Thermal correlation of the spin-½ XXZ model on the chain of linked triangles at T = 10

The infinite chain of linked triangles has sites A, B and C in each cell (x). The bonds are A–B, A–C, A–C(−1), B–C and their translates, where a bare letter means cell 0. Each site has Pauli matrices X, Y, Z, and H is the sum of −XᵢXⱼ − YᵢYⱼ + 2 ZᵢZⱼ over bonds. Bound ⟨Z₁Z₂⟩, where spin 1 is on A and spin 2 is on B, in any equilibrium state at temperature T = 10 that has all of H's symmetries.

Bounds are rounded outwards (lower ones down, upper ones up), unless marked "about". Gaps come from the printed numbers.

In equilibrium no local operator a can lower the free energy, which gives the energy–entropy balance ⟨a†[H,a]⟩/T ≥ ⟨a†a⟩ ln(⟨a†a⟩/⟨aa†⟩). The right side is convex, and so at least its tangent (1 + t)⟨a†a⟩ − c⟨aa†⟩ whenever c ≥ eᵗ.

Number the nearby sites 3 = C, 4 = C(−1). Then [H, X₁] = 2iZ₁Y₂ + 4iY₁Z₂ + 2iZ₁Y₃ + 4iY₁Z₃ + 2iZ₁Y₄ + 4iY₁Z₄ and [H, Z₁] = 2iY₁X₂ − 2iX₁Y₂ + 2iY₁X₃ − 2iX₁Y₃ + 2iY₁X₄ − 2iX₁Y₄, and so on. Symmetry, with complex conjugation, reduces the averages needed below to m₁ = ⟨Z₁Z₂⟩, m₂ = ⟨X₁X₂⟩, m₃ = ⟨X₁X₄⟩, m₄ = ⟨Z₁Z₄⟩, m₅ = ⟨Z₂Z₄⟩, m₆ = ⟨X₂X₄⟩, m₇ = ⟨X₁X₃⟩ and m₈ = ⟨Z₁Z₃⟩. Each inequality is scaled to whole numbers.

For a lower bound:
a = X₂ − X₁ − iY₁Z₂ + iZ₁Y₂ has ⟨a†a⟩ = 4 − 4m₁ − 8m₂, ⟨aa†⟩ = 4 + 4m₁ and ⟨a†[H,a]⟩ = 8 − 8m₁ − 16m₂ + 8m₃ − 8m₄ + 8m₅ − 8m₆, and with t = 1/2, c = 5/3 gives 11 + 89m₁ + 78m₂ + 6m₃ − 6m₄ + 6m₅ − 6m₆ ≥ 0.
a = X₂ + iZ₁Y₂ has ⟨a†a⟩ = 2 − 2m₁, ⟨aa†⟩ = 2 + 2m₁ and ⟨a†[H,a]⟩ = 8 − 16m₁ + 12m₂ + 4m₃ + 4m₇ + 8m₈, and with t = 1, c = 11/4 gives 23 + 79m₁ + 12m₂ + 4m₃ + 4m₇ + 8m₈ ≥ 0.
a = X₂ + X₁ + iY₁Z₂ + iZ₁Y₂ has ⟨a†a⟩ = 4 − 4m₁ + 8m₂, ⟨aa†⟩ = 4 + 4m₁ and ⟨a†[H,a]⟩ = 24 − 24m₁ + 64m₂ + 8m₃ − 8m₄ + 8m₅ + 8m₆ + 16m₇, and with t = 1, c = 11/4 gives 27 + 83m₁ − 48m₂ + 4m₃ − 4m₄ + 4m₅ + 4m₆ + 8m₇ ≥ 0.
The positive operator (1 − Z₂Z₄)(1 + Z₁Z₄) gives 1 − m₁ + m₄ − m₅ ≥ 0.
The positive operator (1 − X₁X₃)(1 − Y₁Y₃) gives 1 − 2m₇ − m₈ ≥ 0.
Added with weights 2, 3, 4, 27, 20, these make 246 + 720m₁ + 40m₃ − m₄ + m₅ + 4m₆ + 4m₇ + 4m₈ ≥ 0. As no m exceeds 1 in size, m₁ ≥ −5/12, about −0.417.

For an upper bound:
a = X₂ has ⟨a†a⟩ = 1, ⟨aa†⟩ = 1 and ⟨a†[H,a]⟩ = −8m₁ + 4m₂, and with t = 0, c = 1 gives −2m₁ + m₂ ≥ 0.
a = X₂ − X₁ + iY₁Z₂ − iZ₁Y₂ has ⟨a†a⟩ = 4 + 4m₁, ⟨aa†⟩ = 4 − 4m₁ − 8m₂ and ⟨a†[H,a]⟩ = −8 − 24m₁ + 8m₂ + 8m₃ − 8m₄ − 8m₅ + 8m₇ − 16m₈, and with t = 1/2, c = 5/3 gives −1 − 113m₁ − 94m₂ + 6m₃ − 6m₄ − 6m₅ + 6m₇ − 12m₈ ≥ 0.
Added with weights 92, 1, these make −1 − 297m₁ − 2m₂ + 6m₃ − 6m₄ − 6m₅ + 6m₇ − 12m₈ ≥ 0. As no m exceeds 1 in size, m₁ ≤ 37/297, about 0.125.

Imposing this for every a on k connected sites, at 12 equally spaced t up to ±1.1, with stationarity and positive density matrices on k + 1 sites, is a semidefinite program. Gaps are relative to the size of a 14-site cluster's uncertified −0.16.
k | shapes of k sites | unknown averages | m₁ ≥ | m₁ ≤ | gap | time
1 | 2 | 6 | −1.000 | 0.205 | 753% | 0.3 s
2 | 3 | 10 | −0.302 | −0.063 | 149% | 0.3 s
3 | 3 | 67 | −0.210 | −0.119 | 57% | 2 s

At k = 3, the range is [−0.965, 1.000] without the balance inequalities, [−0.459, −0.097] with only the negative t, [−0.213, −0.103] with only the positive t, and [−0.213, −0.117] with four t up to ±0.9. Leaving out stationarity changes neither end by as much as 0.001. At other temperatures, with the t spaced to suit, it is [−0.051, −0.045] at T = 40, [−0.102, −0.081] at T = 20, [−0.426, −0.109] at T = 5 and [−0.686, −0.070] at T = 5/2.